Band bottom of a centred rectangular array of antidots with plane group cm

A particle in the infinite continuum has H = −∇²/(4π²) + V. The cell is spanned by perpendicular vectors of lengths 1 and 0.8, with the extra translation (1/2, 1/2). With centres in fractional coordinates, V = 40 in squares of side 0.16 (parallel to the axes) centred at (1/4, 1/4) and (1/4, 3/4); V = 20 in a square of side 0.12 (parallel to the axes) centred at (0, 0.35); and V = 0 elsewhere. Bound its least energy E₀.

Bounds are rounded outwards (lower ones down, upper ones up), and each term in a sum's upper bound is rounded up. Percentage widths come from the printed numbers.

The squares fill f = 4×0.16²/0.8 ≈ 0.1280 and 2×0.12²/0.8 ≈ 0.03600 of the cell. So ⟨V⟩ ≈ 5.840, its variance is σ² ≈ 185.09, and 0 ≤ E₀ ≤ 5.84. Wave vectors are listed in the reciprocal basis, so exp(2πi G·r) is periodic for integers G = (h, j) with h + j even, and |G|² = h² + 1.5625j². The ground state is periodic, and every wave but the constant has kinetic energy t = |G|² ≥ 2.5625. Temple's bound fails, since 2.5625 doesn't exceed ⟨V⟩. Capping all those t at 2.5625 lowers H to 2.5625 + V minus 2.5625 times the projector on the constant. So E is a lower bound if 2.5625 + V − E is positive, with harmonic mean at least 2.5625. At E = 0.39 that mean is 1/(0.128/42.1725 + 0.036/22.1725 + 0.836/2.1725) ≈ 2.568.

The Fourier coefficients are V(G) = Σ V f F S, where F is the product of sin x/x at x = π × side × each Cartesian component of G, and S is the mean of exp(−2πi G·r) over the centres. Let w sum |V(G)|² over a set of equivalent G, so that by Parseval the w total σ². Off the constant, H ≥ t, so by the Schur complement any E below 2.5625 with Σ w/(t − E) ≤ ⟨V⟩ − E is a lower bound. Try E = −5.63, with F and w calculated from unrounded values:

G | count | t | F | S | w | w/(t + 5.63) ≤
(1, 1) | 4 | 2.5625 | 0.897, 0.941 | 0, −0.588 − 0.809i | 1.835 | 0.224
(2, 0) | 2 | 4 | 0.840, 0.908 | −1, 1 | 26.59 | 2.762
(0, 2) | 2 | 6.25 | 0.757, 0.858 | −1, −0.309 + 0.951i | 33.755 | 2.842
(2, 2) | 4 | 10.25 | 0.636, 0.779 | 1, −0.309 + 0.951i | 39.11 | 2.463
(3, 1) | 4 | 10.5625 | 0.619, 0.771 | 0, −0.588 − 0.809i | 1.232 | 0.077
(1, 3) | 4 | 15.0625 | 0.484, 0.682 | 0, 0.951 − 0.309i | 0.965 | 0.047
(4, 0) | 2 | 16 | 0.450, 0.662 | 1, 1 | 15.46 | 0.715
(4, 2) | 4 | 22.25 | 0.341, 0.568 | −1, −0.309 + 0.951i | 14.60 | 0.524

The remaining 51.54, or 28% of σ², has t ≥ 23.0625 and adds at most 1.797. The total, 11.451, is under ⟨V⟩ − E ≥ 11.469, so E₀ ≥ −5.63, which is worse than 0.39, and even than min V.

Now keep all waves below t = Λ, and write [g] for a function's matrix in them. Schur's bound subtracts ([V²] − [V]²)/(Λ − E) from [V]. Capping the kinetic energy at Λ replaces [V] by [1/(Λ + V − E)]⁻¹ − Λ + E, since a positive g is at least [1/g]⁻¹. Either way, E is a lower bound if t plus that matrix has no eigenvalue below E.

waves | Λ | Ritz (upper) | Schur | capped | width/(⟨V⟩ − E₀) | time
1 | 2.56 | 5.84 | −9.51 | 0.39 | 120% | 3 ms
9 | 10.25 | 1.63 | −5.46 | 1.01 | 14% | 3 ms
23 | 22.25 | 1.39 | 0.84 | 1.17 | 4.9% | 4 ms
67 | 56.25 | 1.350 | 1.200 | 1.257 | 2.1% | 14 ms
199 | 160 | 1.316 | 1.292 | 1.295 | 0.46% | 0.1 s
593 | 478 | 1.3096 | 1.3052 | 1.3054 | 0.093% | 1.7 s

So 1.3054 ≤ E₀ ≤ 1.3096. From 67 waves on, the width falls about as Λ^−1.4. The Ritz state has kinetic energy 1.0, and 0.56% and 0.41% of its weight in the two sets of squares, which fill 13% and 3.6%.

Second-order perturbation theory has Σw/t ≈ 0.716 + 6.648 + 5.401 + 3.816 + 0.117 + 0.064 + 0.966 + 0.656, plus at most 2.235. Its energy, in [−14.78, −12.54], is provably too low.

At other strengths:

V scaled by | ⟨V⟩ | capped, one wave | E₀ from 199 waves
−1 | −5.84 | −37.79 | [−29.03, −28.84]
0.25 | 1.46 | 0.33 | [0.782, 0.787]
1 | 5.84 | 0.39 | [1.295, 1.316]
4 | 23.36 | 0.41 | [1.586, 1.657]